BH⁵⁺ at a bond length of 0.8: finding a lower bound with a short, complete proof

An electron moves around two fixed nuclei on the z axis: A, of charge 5, at z = −0.4, and B, of charge 1, at z = 0.4. The boron nucleus is A, not B. The electron's distances are a from A and b from B. E is the ground-state energy. In atomic units, without the constant Coulomb energy between A and B,
  H = −∇²/2 + V, with V = −5/a − 1/b.
A large variational calculation gives E ≈ −13.7586 (computed), and the continuum starts at 0. The task is to prove a lower bound without a basis set, and to find an upper bound.

Use the prolate spheroidal coordinates λ = 5(a + b)/4 and μ = 5(a − b)/4, and let p = λ² − μ², so that λ ≥ 1, −1 ≤ μ ≤ 1 and V = 10μ/p − 15λ/p. The lowest state is unique and has no nodes, so it is a function of λ and μ. With Δ = ∇²,
  |∇λ|² = 25(λ² − 1)/(4p), |∇μ|² = 25(1 − μ²)/(4p), ∇λ·∇μ = 0, Δλ = 25λ/(2p), Δμ = −25μ/(2p).

The local energy of φ = exp(−S) is
  W = Hφ/φ = V + ΔS/2 − |∇S|²/2.
For any state ψ of this form, integration by parts gives ⟨ψ|H − W|ψ⟩ = ∫|∇ψ − ψ∇φ/φ|²/2 ≥ 0, so E ≥ inf W (Barta's inequality). Here S must be finite inside the region. It may have cusps, but no kink across a surface, which would add a delta function to W. To be checked by hand, the proof must be short, so allow at most 15 terms in the numerator of W minus a constant, as one fraction in λ and μ. Limits are for ε → 0⁺. Proved bounds are rounded outwards, the window comes from the printed bounds, and its percentage is rounded up.

A beam search adds simple terms to S one at a time, within that limit, with constants sized from the variational calculation. At each step it keeps up to three forms of S, judged by their gap to the computed E and the length of the numerator, and in all it tries about 60. The steps below retrace the winning form, and show in hindsight that all but the last fall short of the final bound. Each new term is compared with others that are picked afterwards, from those that do clearly worse, or from the best few of those that are too long for the search.

Start with S = αλ + βμ, for which
  W = −25α²(λ² − 1)/(8p) − 25β²(1 − μ²)/(8p) + 5(5α − 12)λ/(4p) + 5(8 − 5β)μ/(4p).
A search over simple configurations finds a few that bound inf W from above.
  At λ = 1 + ε, μ = 1 (at B), εW tends to C₁ = 25α/8 − 25β/8 − 5/2, which must not be negative.
  At λ = 1.5, μ = −1 (on the axis, 0.20 from A), W is W₁ = −25α²/8 + 15α/2 + 5β − 26.
So inf W ≤ W₁ + 8C₁/5 = −25α²/8 + 25α/2 − 30 = −35/2 − 25(α − 2)²/8. Whatever the coefficients, that is at most −17.5.

Some candidates for a term γf, with all the coefficients optimized (computed):
  f | terms in the numerator | best γ | inf W
  λμ² | 11 | −0.23 | −15.2
  μ² | 7 | −0.19 | −14.2
  ln(3 + λ² − μ²) | 22 | 0.62 | −14.8
Another candidate within the limit, ln(2 − μ), does better at this step. But the winning form has f = μ², for which Δf = 25(1 − 3μ²)/(2p), so that S = αλ + βμ + γμ² and
  W = 25γ(1 − μ²)/(4p) − 25α²(λ² − 1)/(8p) + 5(5α − 12)λ/(4p) + 5(8 − 5β)μ/(4p) − 25γμ²/(2p) − 25(1 − μ²)(β + 2γμ)²/(8p).
A search over simple configurations finds a few that bound inf W from above.
  At λ = 1.25, μ = −0.75 (0.20 from A), W is W₁ = −225α²/128 − 175β²/128 + 525βγ/128 − 1575γ²/512 + 125α/16 + 75β/16 − 275γ/64 − 105/4.
  At λ = 1.25, μ = −1 (on the axis, 0.10 from A), W is W₂ = −25α²/8 + 125α/9 + 100β/9 − 200γ/9 − 460/9.
  At λ = 1.5, μ = 1 (on the axis, 0.20 from B), W is W₃ = −25α²/8 + 15α/2 − 5β − 10γ − 10.
So inf W ≤ 9392W₁/11655 + W₂/10 + 439W₃/4662 = −2695α²/1332 − 2935β²/2664 + 2935βγ/888 − 2935γ²/1184 + 78235α/9324 + 6865β/1554 − 6865γ/1036 − 21139/777, which is concave. Whatever the coefficients, that is at most −14.07.

Some candidates for a term δf, with all the coefficients optimized (computed):
  f | terms in the numerator | best δ | inf W
  1/(1.5 + μ) | 19 | 0.036 | −14.03
  μ³ | 9 | −0.055 | −13.87
  ln(1.5 + μ) | 13 | −0.14 | −13.99
  1/(2 − μ) | 19 | −1.0 | −13.82
Another candidate within the limit, ln(2 − μ), does better at this step. But the winning form has f = μ³, for which Δf = 75(μ − 2μ³)/(2p), so that S = αλ + βμ + γμ² + δμ³ and
  W = 25γ(1 − μ²)/(4p) − 25α²(λ² − 1)/(8p) + 5(5α − 12)λ/(4p) + 5(8 − 5β)μ/(4p) + 75δμ(1 − μ²)/(4p) − 25γμ²/(2p) − 75δμ³/(4p) − 25(1 − μ²)(β + 2γμ + 3δμ²)²/(8p).
A search over simple configurations finds a few that bound inf W from above.
  At λ = 1.25, μ = −0.75 (0.20 from A), W is W₁ = −225α²/128 − 175β²/128 + 525βγ/128 − 4725βδ/1024 − 1575γ²/512 + 14175γδ/2048 − 127575δ²/32768 + 125α/16 + 75β/16 − 275γ/64 + 225δ/128 − 105/4.
  At λ = 1.25, μ = −0.5 (0.30 from A), W is W₂ = −75α²/56 − 25β²/14 + 25βγ/7 − 75βδ/28 − 25γ²/14 + 75γδ/28 − 225δ²/224 + 125α/21 + 50β/21 + 25γ/21 − 25δ/7 − 380/21.
  At λ = 1.25, μ = −1 (on the axis, 0.10 from A), W is W₃ = −25α²/8 + 125α/9 + 100β/9 − 200γ/9 + 100δ/3 − 460/9.
  At λ = 2, μ = 1 (on the axis, 0.40 from B), W is W₄ = −25α²/8 + 25α/6 − 25β/12 − 25γ/6 − 25δ/4 − 20/3.
So inf W ≤ 109W₁/339 + 581W₂/1356 + 3W₃/16 + W₄/16 = −27775α²/14464 − 17425β²/14464 + 123625βγ/43392 − 304475βδ/115712 − 304475γ²/173568 + 780625γδ/231424 − 6228825δ²/3702784 + 257975α/32544 + 291625β/65088 − 344875γ/65088 + 212375δ/43392 − 106555/4068, which is concave. Whatever the coefficients, that is at most −13.846.

Some candidates for a term ηf, with all the coefficients optimized (computed):
  f | terms in the numerator | best η | inf W
  μ⁴ | 11 | −0.020 | −13.824
  ln(λ) | 11 | −0.042 | −13.827
  μ²/(0.3 + μ²) | 25 | −0.025 | −13.852
  1/λ² | 14 | 0.0091 | −13.840
  λμ | 14 | no gain (meaning under about 1% of what is left to gain)
  ln(1 + λ) | 16 | −0.14 | −13.821
Another candidate within the limit, ln(2 − μ), does better at this step. But the winning form has f = μ⁴, for which Δf = 25(3μ² − 5μ⁴)/p, so that S = αλ + βμ + γμ² + δμ³ + ημ⁴ and
  W = 25γ(1 − μ²)/(4p) − 25α²(λ² − 1)/(8p) + 5(5α − 12)λ/(4p) + 5(8 − 5β)μ/(4p) + 75δμ(1 − μ²)/(4p) + 75ημ²(1 − μ²)/(2p) − 25γμ²/(2p) − 75δμ³/(4p) − 25ημ⁴/p − 25(1 − μ²)(β + 2γμ + 3δμ² + 4ημ³)²/(8p).

Some candidates for a term ζf, with all the coefficients optimized (computed):
  f | terms in the numerator | best ζ | inf W
  μ⁵ | 13 | −0.0070 | −13.816
  1/λ² | 16 | 0.0091 | −13.789
  1/λ | 14 | 0.024 | −13.783
  ln(λ) | 13 | −0.043 | −13.776
  ln(1 + λ) | 20 | −0.15 | −13.769
The winning form has f = ln(λ), for which Δf = 25(1/λ² + 1)/(4p), so that S = αλ + βμ + γμ² + δμ³ + ημ⁴ + ζ ln(λ).
The optimum has α ≈ 2.07, β ≈ 1.83, γ ≈ −0.147, δ ≈ −0.0756, η ≈ −0.0200 and ζ ≈ −0.0427. To leave room to round the coefficients, aim for E ≥ −13.778. No short proof of that is found, nor of E ≥ −13.78, so settle for E ≥ −13.79. The best bound proved along the way is E ≥ −13.778, with S = 517λ/250 + 913μ/500 − 149μ²/1000 − 19μ³/250 − μ⁴/50 − 21 ln(λ)/500, but its proof is not short enough to check by hand.

Round the coefficients to fractions one at a time, optimizing the rest again. Repeat with larger denominators, and keep the shortest proof found. With S = 2.0725λ + 1.8225μ − 0.15μ² − 0.075μ³ − 0.02μ⁴ − 0.045 ln(λ),
  p(V + 13.79) = 13.79λ² − 15λ + 10μ − 13.79μ²
  pΔS/2 = −0.140625/λ² − 0.140625 + 12.953125λ − 0.9375 − 12.796875μ + 2.0625μ² + 2.8125μ³ + 1.25μ⁴
  p|∇S|²/2 = 3.125(2.0725 − 0.045/λ)²(λ² − 1) + 3.125(1 − μ²)(1.8225 − 0.3μ − 0.225μ² − 0.08μ³)²
The variables separate, as p(W + 13.79) = F + G with
  F = −0.140625/λ² − 0.140625 − 2.046875λ + 13.79λ² − 3.125(2.0725 − 0.045/λ)²(λ² − 1)
  G = −0.9375 − 2.796875μ − 11.7275μ² + 2.8125μ³ + 1.25μ⁴ − 3.125(1 − μ²)(1.8225 − 0.3μ − 0.225μ² − 0.08μ³)²
Numerically, F is lowest near λ = 1.59, at 11.4569, and G near μ = −0.83, at −11.4534. As p > 0, it is enough to prove F ≥ 11.455 and G ≥ −11.455.
Clearing the denominators of F,
  N = 51200λ²(F − 11.455) = −6876 − 29844λ + 93221λ² − 74956λ³ + 18807λ⁴
Put λ = 1 + w, with w ≥ 0. Then
  N = 352 + 6958w − 18805w² + 272w³ + 18807w⁴
Rounding each coefficient down gives N ≥ 2Q, where
  Q = 176 + 3475w − 9450w² + 136w³ + 9400w⁴
    Its terms come closest to cancelling near w = 0.6, so try simple squares, including some that are small there, and choose among them by linear programming:
    = (3 − 5w)²(33 + 880w + 740w²)/2 + 55/2 + 10w + 15w²/2 + 236w³ + 150w⁴
Clearing the denominators of G,
  M = 51200(11.455 + G) = 7055 + 31760μ + 47813μ² − 5904μ³ − 68600μ⁴ − 30816μ⁵ + 14756μ⁶ + 5760μ⁷ + 1024μ⁸
Put μ = 2v − 1, with 0 ≤ v ≤ 1. Then
  M = 1248 − 35332v + 364548v² − 1524224v³ + 2830400v⁴ − 1783552v⁵ + 198912v⁶ − 311296v⁷ + 262144v⁸
    = 200(1 − v)(2 − 27v + 63v²)² + 112(1 − v)²(2 − 27v + 63v²)² + 11000v²(1 − 3v)²(1 − v²) + v³(1 − v)³(30000 + 38193v² + 85175v³) + v²(1 − v²)²(1236 + 44224v² + 85175v³) + 60v + 1240v³ + 960v⁵ + 588v⁸
In the final forms, every term is a product of squares and of factors that are nonnegative in the allowed ranges, so W ≥ −13.79 everywhere, and E ≥ −13.79.

For an upper bound, try ψ = P exp(−S), with S = αλ and P a polynomial. With the parameters optimized (computed), a constant polynomial gives −8.8397. Add up to three more terms, one at a time, for as long as each closes at least 5% of the gap to the computed E and leaves the working short.
For the first of them, 10 candidates are tried. The best, and a few of those that do clearly worse, would give:
  μ³: −10.8708
  λ²μ²: −9.0165
  μ: −11.9343
  λμ²: −9.0934
  λμ: −11.6724
Keep μ.
The other nine are tried for the next term, and are listed in the same way:
  μ²: −13.4114
  μ⁴: −13.1781
  λ²μ²: −12.9684
Keep μ².
The other eight are tried for the next term, and are listed in the same way:
  μ⁴: −13.4240
  λμ²: −13.4114
  λ: −13.4114
  λ²: −13.4115
  μ³: −13.7236
Keep μ³.

Take S = 35λ/17 and P = 8 − 15μ + 20μ² − 12μ³. By the variational principle E ≤ ⟨WP² + |∇P|²/2⟩/⟨P²⟩, where ⟨X⟩ is the mean of X with weight exp(−2S). Here
  W = V + ΔS/2 − |∇S|²/2 = 5(6125 − 986λ + 4624μ − 6125λ²)/(2312p)
  P² = 64 − 240μ + 545μ² − 792μ³ + 760μ⁴ − 480μ⁵ + 144μ⁶
  |∇P|²/2 = 25(225 − 1200μ + 2455μ² − 1680μ³ − 1384μ⁴ + 2880μ⁵ − 1296μ⁶)/(8p)
The volume element is proportional to λ² − μ², with μ from −1 to 1 and λ from 1 to ∞. Every integrand is then a polynomial times exp(−kλ), and the integrals Aₙ of λⁿ exp(−kλ) obey Aₙ = A₀ + nAₙ₋₁/k.
With the exact means, ⟨P²⟩ ≈ 327.32381 and ⟨WP² + |∇P|²/2⟩ ≈ −4491.4388, which proves E ≤ −13.7216.

Together, −13.79 ≤ E ≤ −13.7216, a window of 0.0684. The continuum starts at 0, so the state is bound, and the window is at most 0.50% of its binding energy.